Which excitation classes a density-matrix bound needs: tropone (C₇H₆O), (10e, 9o)

The model geometry is planar C2v, with these bond lengths in Å: C1–O 1.23; C1–C2, C1–C7 1.46; C2–C3, C6–C7 1.35; C3–C4, C5–C6 1.42; C4–C5 1.36; C2–H1, C7–H6 1.08; C3–H2, C6–H5 1.08; C4–H3, C5–H4 1.08. Angles: C7–C1–C2 121°, C3–C2–C1 131°, H1–C2–C1 111°, H2–C3–C2 116°, H3–C4–C3 115°. H is the Coulomb Hamiltonian of 10 electrons in the 9 natural orbitals of a ¹A₁ CASSCF/6-31G solution, with 23 inner orbitals (13 a₁, 10 b₂) kept full. This finite model is defined by its integrals in double precision, and its lower bounds say nothing about the continuum.

Orbitals (C2v labels; main atomic weights):
1 (a₁): nonbonding; O 2s 42%, O 2p 30%
2 (b₁): π(C–O, C–C); C2/C4/C5/C7 2p 49%, C3/C6 2p 25%
3 (b₁): π(C1–O, C4–C5); O 2p 34%, C4/C5 2p 33%, C1 2p 24%
4 (a₂): π(C2–C3, C6–C7); C3/C6 2p 53%, C2/C7 2p 41%
5 (b₁): mixed π; C4/C5 2p 34%, C2/C7 2p 32%, O 2p 22%
6 (a₂): mixed π; C4/C5 2p 45%, C2/C7 2p 43%
7 (b₁): π*(C1–O); C3/C6 2p 38%, O 2p 24%, C1 2p 23%
8 (a₂): π*(C–C); C4/C5 2p 49%, C3/C6 2p 35%
9 (b₁): π*(C–O, C–C); C2/C7 2p 35%, C1 2p 33%, C3/C6 2p 18%

The determinant Φ with occupations |222220000⟩ lies at −343.2469 hartree. E is H's lowest singlet eigenvalue, in millihartree (mEh) from there, and −E will be called the correlation energy. If operators are sorted by whether each index is filled or empty in Φ, which classes tighten the lower bound?

Energy bounds are rounded outwards (lower ones down, upper ones up). The gaps and percentages that follow come from the printed numbers.

⟨H⟩ is linear in the one- and two-electron density matrices (the moments), so its minimum under conditions that every state obeys is a lower bound, here certified in interval arithmetic. The minimizing moments are called the optimum. With annihilators a, occupations n = a†a and their total N, ⟨B†B⟩ ≥ 0 for any linear combination B of monomials aa (D), a†a† (Q) or a†a (G). For aaa (T1) or a†aa (T2), the three-electron terms cancel in ⟨B†B + BB†⟩ ≥ 0. The moments are spin-invariant, and obey the sum rules ⟨X(N − 10)⟩ = ⟨XS_z⟩ = 0 for X = 1 or a†a.

Full CI (1,506 ¹A₁ functions) gives a state Ψ with the leading weights |222220000⟩ 0.817, |222202000⟩ 0.022, |222111100⟩ 0.018, |212211010⟩ 0.011, |222200200⟩ 0.010, |221210200⟩ 0.0085 and occupations 1.998, 1.946, 1.919, 1.906, 1.841, 0.153, 0.127, 0.055, 0.054. Ψ proves E ≤ −128.635 and is numerically exact, so a lower bound's gap to that is its own slack. DQG gives E ≥ −144.72 in 1 s, a gap of 16.085 mEh, or 13% of the correlation energy.

Write o for an annihilator on the filled orbitals 1, 2, 3, 4 and 5, and v for one on the empty 6, 7, 8 and 9. The column Φ has ⟨B†B⟩, or ⟨B†B + BB†⟩, in Φ for a monomial B on distinct spin orbitals. Moments are uncertified. Barring one class of monomials from the B of DQG gives:
class | monomials | Φ | E ≥ without it | factor on the gap
oo (D) | C(10,2) = 45 | 1 | −149.1 | ×1.27
ov (D) | 10×8 = 80 | 0 | −148.15 | ×1.21
vv (D) | C(8,2) = 28 | 0 | −149.4 | ×1.29
o†o† (Q) | C(10,2) = 45 | 0 | −151.0 | ×1.39
o†v† (Q) | 10×8 = 80 | 0 | −150.1 | ×1.33
v†v† (Q) | C(8,2) = 28 | 1 | −150.2 | ×1.34
o†o (G) | 10×10 = 100 | 0 | −449 | ×19.9
o†v (G) | 10×8 = 80 | 0 | −293.5 | ×10.2
v†o (G) | 8×10 = 80 | 1 | −258.2 | ×8.06
v†v (G) | 8×8 = 64 | 0 | −518 | ×24.2

Without vv, the optimum violates D, for example on orbitals 5, 6 [mixed π] and 7 [π*(C1–O)]. Take B₁ = a₅↓a₅↑, B₂ = a₆↓a₆↑ and B₃ = a₇↓a₇↑.
rounded mean of | Ψ | optimum
B₁†B₁ = n₅↑n₅↓ | 0.8806 | 0.8691
B₂†B₂ = n₆↑n₆↓ | 0.0449 | 0.0555
B₃†B₃ = n₇↑n₇↓ | 0.0355 | 0.0350
B₁†B₂ = a†₅↑a†₅↓a₆↓a₆↑ | −0.1456 | −0.1314
B₁†B₃ = a†₅↑a†₅↓a₇↓a₇↑ | −0.0981 | −0.1434
B₂†B₃ = a†₆↑a†₆↓a₇↓a₇↑ | 0.0144 | −0.0048
For B = B₁ + 3B₂ + 4B₃, the last column gives ⟨B†B⟩ = 0.8691 + 9×0.0555 + 16×0.0350 − 6×0.1314 − 8×0.1434 − 24×0.0048 = −0.1222, against 0.5399 in Ψ.

Without o†o†, the optimum violates Q, for example on orbitals 1 [nonbonding] and 5 [mixed π]. Take B₁ = a†₅↑a†₅↓ and B₂ = a†₁↑a†₁↓.
rounded mean of | Ψ | optimum
B₁†B₁ = (1−n₅↑)(1−n₅↓) = 1 − n₅↑ − n₅↓ + n₅↑n₅↓ | 0.040 | 0.056
B₂†B₂ = (1−n₁↑)(1−n₁↓) = 1 − n₁↑ − n₁↓ + n₁↑n₁↓ | 0.001 | 0.002
B₁†B₂ = a₅↓a₅↑a†₁↑a†₁↓ = a†₁↑a†₁↓a₅↓a₅↑ | 0.002 | −0.019
In the last column the cross term's size exceeds the Cauchy–Schwarz limit √(0.056×0.002) = 0.011. For B = B₁ + 3B₂, ⟨B†B⟩ = 0.056 + 9×0.002 − 6×0.019 = −0.040, against 0.061 in Ψ.

Without v†v, the optimum violates G, for example on orbitals 5, 6 [mixed π], 7 [π*(C1–O)] and 8 [π*(C–C)]. Take B₁ = a†₇↑a₆↓, B₂ = a†₇↑a₈↓ and B₃ = a†₅↑a₈↓.
rounded mean of | Ψ | optimum
B₁†B₁ = n₆↓(1−n₇↑) = n₆↓ − n₆↓n₇↑ | 0.062 | 0.196
B₂†B₂ = (1−n₇↑)n₈↓ = n₈↓ − n₇↑n₈↓ | 0.021 | 0.143
B₃†B₃ = (1−n₅↑)n₈↓ = n₈↓ − n₅↑n₈↓ | 0.007 | 0.133
B₁†B₂ = (1 − n₇↑)a†₆↓a₈↓ | 0.005 | −0.146
B₁†B₃ = a†₆↓a₇↑a†₅↑a₈↓ = −a†₅↑a†₆↓a₈↓a₇↑ | 0.001 | 0.152
B₂†B₃ = −n₈↓a†₅↑a₇↑ | 0.001 | 0.159
For B = B₁ + B₂ − B₃, the last column gives ⟨B†B⟩ = 0.196 + 0.143 + 0.133 − 2×0.146 − 2×0.152 − 2×0.159 = −0.442, against 0.096 in Ψ.

Now add one three-index class to DQG. An eigenvalue is the least value of a condition's mean square over B with coefficients of norm 1, here at the DQG optimum (– if above −10⁻⁵).
class | monomials | Φ | eigenvalue | E ≥ | gap closed
ooo (T1) | C(10,3) = 120 | 1 | – | −144.72 | 0%
oov (T1) | C(10,2)×8 = 360 | 0 | −0.013 | −142.54 | 14%
ovv (T1) | 10×C(8,2) = 280 | 0 | −0.012 | −142.11 | 16%
vvv (T1) | C(8,3) = 56 | 1 | – | −144.72 | 0%
o†oo (T2) | 10×C(10,2) = 450 | 0 | −0.0057 | −144.59 | 0.8%
o†ov (T2) | 10×10×8 = 800 | 0 | −0.014 | −142.19 | 16%
o†vv (T2) | 10×C(8,2) = 280 | 1 | – | −144.72 | 0%
v†oo (T2) | 8×C(10,2) = 360 | 1 | – | −144.72 | 0%
v†ov (T2) | 8×10×8 = 640 | 0 | −0.013 | −142.36 | 15%
v†vv (T2) | 8×C(8,2) = 224 | 0 | −0.0074 | −144.52 | 1.2%

Within ovv, the DQG optimum violates T1, for example on orbitals 2 [π(C–O, C–C)], 5, 6 [mixed π], 8 [π*(C–C)] and 9 [π*(C–O, C–C)]. Take B₁ = a₉↑a₈↑a₅↓ and B₂ = a₉↑a₆↑a₂↓ (braces are anticommutators).
rounded mean of | Ψ | DQG
{B₁†, B₁} = n₅↓n₈↑n₉↑ + (1−n₅↓)(1−n₈↑)(1−n₉↑) = 1 − n₅↓ − n₈↑ − n₉↑ + n₅↓n₈↑ + n₅↓n₉↑ + n₈↑n₉↑ | 0.0671 | 0.0845
{B₂†, B₂} = n₂↓n₆↑n₉↑ + (1−n₂↓)(1−n₆↑)(1−n₉↑) | 0.0152 | 0.0019
{B₁†, B₂} = [n₉↑ + (1−n₉↑)]a†₅↓a†₈↑a₆↑a₂↓ = a†₅↓a†₈↑a₆↑a₂↓ | −0.0186 | −0.0182
In the last column the cross term's size exceeds the Cauchy–Schwarz limit √(0.0845×0.0019) = 0.0127. For B = B₁ + 4B₂, ⟨B†B + BB†⟩ = 0.0845 + 16×0.0019 − 8×0.0182 = −0.0307, against 0.1615 in Ψ. Alone, this 2×2 block gains next to nothing.

Two classes in the same B also bring their cross terms. The best six of the 21 pairs within T1 or T2:
pair | their separate shares | E ≥ | gap closed
oov with ovv | 14% and 16% | −138.51 | 39%
o†ov with v†ov | 16% and 15% | −138.52 | 39%
o†ov with v†vv | 16% and 1.2% | −139.55 | 32%
o†oo with v†ov | 0.8% and 15% | −140.02 | 29%
o†vv with v†ov | 0% and 15% | −140.37 | 27%
ooo with ovv | 0% and 16% | −140.42 | 27%

Across oov and ovv, the DQG optimum violates T1, for example on orbitals 2 [π(C–O, C–C)], 3 [π(C1–O, C4–C5)], 4 [π(C2–C3, C6–C7)], 5, 6 [mixed π], 7 [π*(C1–O)] and 8 [π*(C–C)]. Take B₁ = a₇↑a₅↑a₂↑, B₂ = a₈↑a₅↑a₄↑, B₃ = a₇↑a₅↑a₃↑ and B₄ = a₈↑a₆↑a₂↑, with {B₃†, B₄} = 0.
rounded mean of | Ψ | DQG
{B₁†, B₁} = n₂↑n₅↑n₇↑ + (1−n₂↑)(1−n₅↑)(1−n₇↑) = 1 − n₂↑ − n₅↑ − n₇↑ + n₂↑n₅↑ + n₂↑n₇↑ + n₅↑n₇↑ | 0.0280 | 0.0168
{B₂†, B₂} = n₄↑n₅↑n₈↑ + (1−n₄↑)(1−n₅↑)(1−n₈↑) | 0.0126 | 0.0099
{B₃†, B₃} = n₃↑n₅↑n₇↑ + (1−n₃↑)(1−n₅↑)(1−n₇↑) | 0.0181 | 0.0038
{B₄†, B₄} = n₂↑n₆↑n₈↑ + (1−n₂↑)(1−n₆↑)(1−n₈↑) | 0.0119 | 0.0036
{B₁†, B₂} = [n₅↑ + (1−n₅↑)]a†₂↑a†₇↑a₈↑a₄↑ = a†₂↑a†₇↑a₈↑a₄↑ | 0.0067 | 0.0068
{B₁†, B₃} = [n₅↑n₇↑ − (1−n₅↑)(1−n₇↑)]a†₂↑a₃↑ = −(1 − n₅↑ − n₇↑)a†₂↑a₃↑ | 0.0059 | 0.0011
{B₁†, B₄} = [n₂↑ + (1−n₂↑)]a†₅↑a†₇↑a₈↑a₆↑ = a†₅↑a†₇↑a₈↑a₆↑ | −0.0005 | −0.0032
{B₂†, B₃} = [n₅↑ + (1−n₅↑)]a†₄↑a†₈↑a₇↑a₃↑ = a†₄↑a†₈↑a₇↑a₃↑ | 0.0026 | 0.0057
{B₂†, B₄} = [n₈↑ + (1−n₈↑)]a†₄↑a†₅↑a₆↑a₂↑ = a†₄↑a†₅↑a₆↑a₂↑ | −0.0002 | 0.0027
For B = B₁ − 2B₂ + 2B₃ + 2B₄, the last column gives ⟨B†B + BB†⟩ = 0.0168 + 4×0.0099 + 4×0.0038 + 4×0.0036 − 4×0.0068 + 4×0.0011 − 4×0.0032 − 8×0.0057 − 8×0.0027 = −0.0168, against 0.1740 in Ψ. Alone, this 4×4 block gains next to nothing.

Across o†ov and v†ov, the DQG optimum violates T2, for example on orbitals 2 [π(C–O, C–C)], 4 [π(C2–C3, C6–C7)], 5, 6 [mixed π] and 9 [π*(C–O, C–C)]. Take B₁ = a†₆↓a₆↑a₂↑, B₂ = a†₄↓a₆↑a₂↑, B₃ = a†₂↓a₆↑a₄↑ and B₄ = a†₅↓a₉↑a₂↑, with {B₃†, B₄} = 0.
rounded mean of | Ψ | DQG
{B₁†, B₁} = n₂↑n₆↑(1−n₆↓) + (1−n₂↑)(1−n₆↑)n₆↓ = n₆↓ + n₂↑n₆↑ − n₂↑n₆↓ − n₆↑n₆↓ | 0.02842 | 0.02671
{B₂†, B₂} = n₂↑(1−n₄↓)n₆↑ + (1−n₂↑)n₄↓(1−n₆↑) | 0.02400 | 0.01527
{B₃†, B₃} = (1−n₂↓)n₄↑n₆↑ + n₂↓(1−n₄↑)(1−n₆↑) | 0.02254 | 0.01450
{B₄†, B₄} = n₂↑(1−n₅↓)n₉↑ + (1−n₂↑)n₅↓(1−n₉↑) | 0.01782 | 0.00987
{B₁†, B₂} = −[n₂↑n₆↑ − (1−n₂↑)(1−n₆↑)]a†₄↓a₆↓ = (1 − n₂↑ − n₆↑)a†₄↓a₆↓ | 0.00165 | 0.00292
{B₁†, B₃} = −[n₆↑ + (1−n₆↑)]a†₂↑a†₂↓a₆↓a₄↑ = −a†₂↑a†₂↓a₆↓a₄↑ | −0.00080 | 0.00268
{B₁†, B₄} = −[n₂↑ + (1−n₂↑)]a†₅↓a†₆↑a₉↑a₆↓ = −a†₅↓a†₆↑a₉↑a₆↓ | −0.00081 | 0.00021
{B₂†, B₃} = −[n₆↑ + (1−n₆↑)]a†₂↑a†₂↓a₄↓a₄↑ = −a†₂↑a†₂↓a₄↓a₄↑ | −0.00782 | −0.01195
{B₂†, B₄} = −[n₂↑ + (1−n₂↑)]a†₅↓a†₆↑a₉↑a₄↓ = −a†₅↓a†₆↑a₉↑a₄↓ | −0.00485 | −0.00745
For B = B₁ − 4B₂ − 3B₃ − 3B₄, the last column gives ⟨B†B + BB†⟩ = 0.02671 + 16×0.01527 + 9×0.01450 + 9×0.00987 − 8×0.00292 − 6×0.00268 − 6×0.00021 − 24×0.01195 − 24×0.00745 = −0.01594, against 0.46804 in Ψ. Alone, this 4×4 block gains next to nothing.

From the best pair, classes are added according to the eigenvalue that they expose at the last optimum.
added | eigenvalue | spin-adapted operators | E ≥ | gap over −E | DQG gap closed | seconds
oov, ovv | −0.016 | 250 | −138.51 | 7.7% | 39% | 1.2
ooo | −0.0077 | 300 | −136.06 | 5.8% | 54% | 1.6
vvv | −0.0026 | 324 | −134.50 | 4.6% | 64% | 1.9
o†ov | −0.00065 | 624 | −134.45 | 4.5% | 64% | 2.9
v†oo | −0.0020 | 764 | −134.14 | 4.3% | 66% | 3.2
v†vv | −0.0029 | 852 | −132.78 | 3.2% | 74% | 4.1
v†ov | −0.0013 | 1092 | −131.52 | 2.2% | 82% | 6.6
o†oo | −0.0013 | 1267 | −130.424 | 1.4% | 89% | 10
o†vv | −0.00045 | 1377 | −129.285 | 0.51% | 96% | 15

With 18% of the operators, oov and ovv bring 40% of what all of T1 and T2 bring.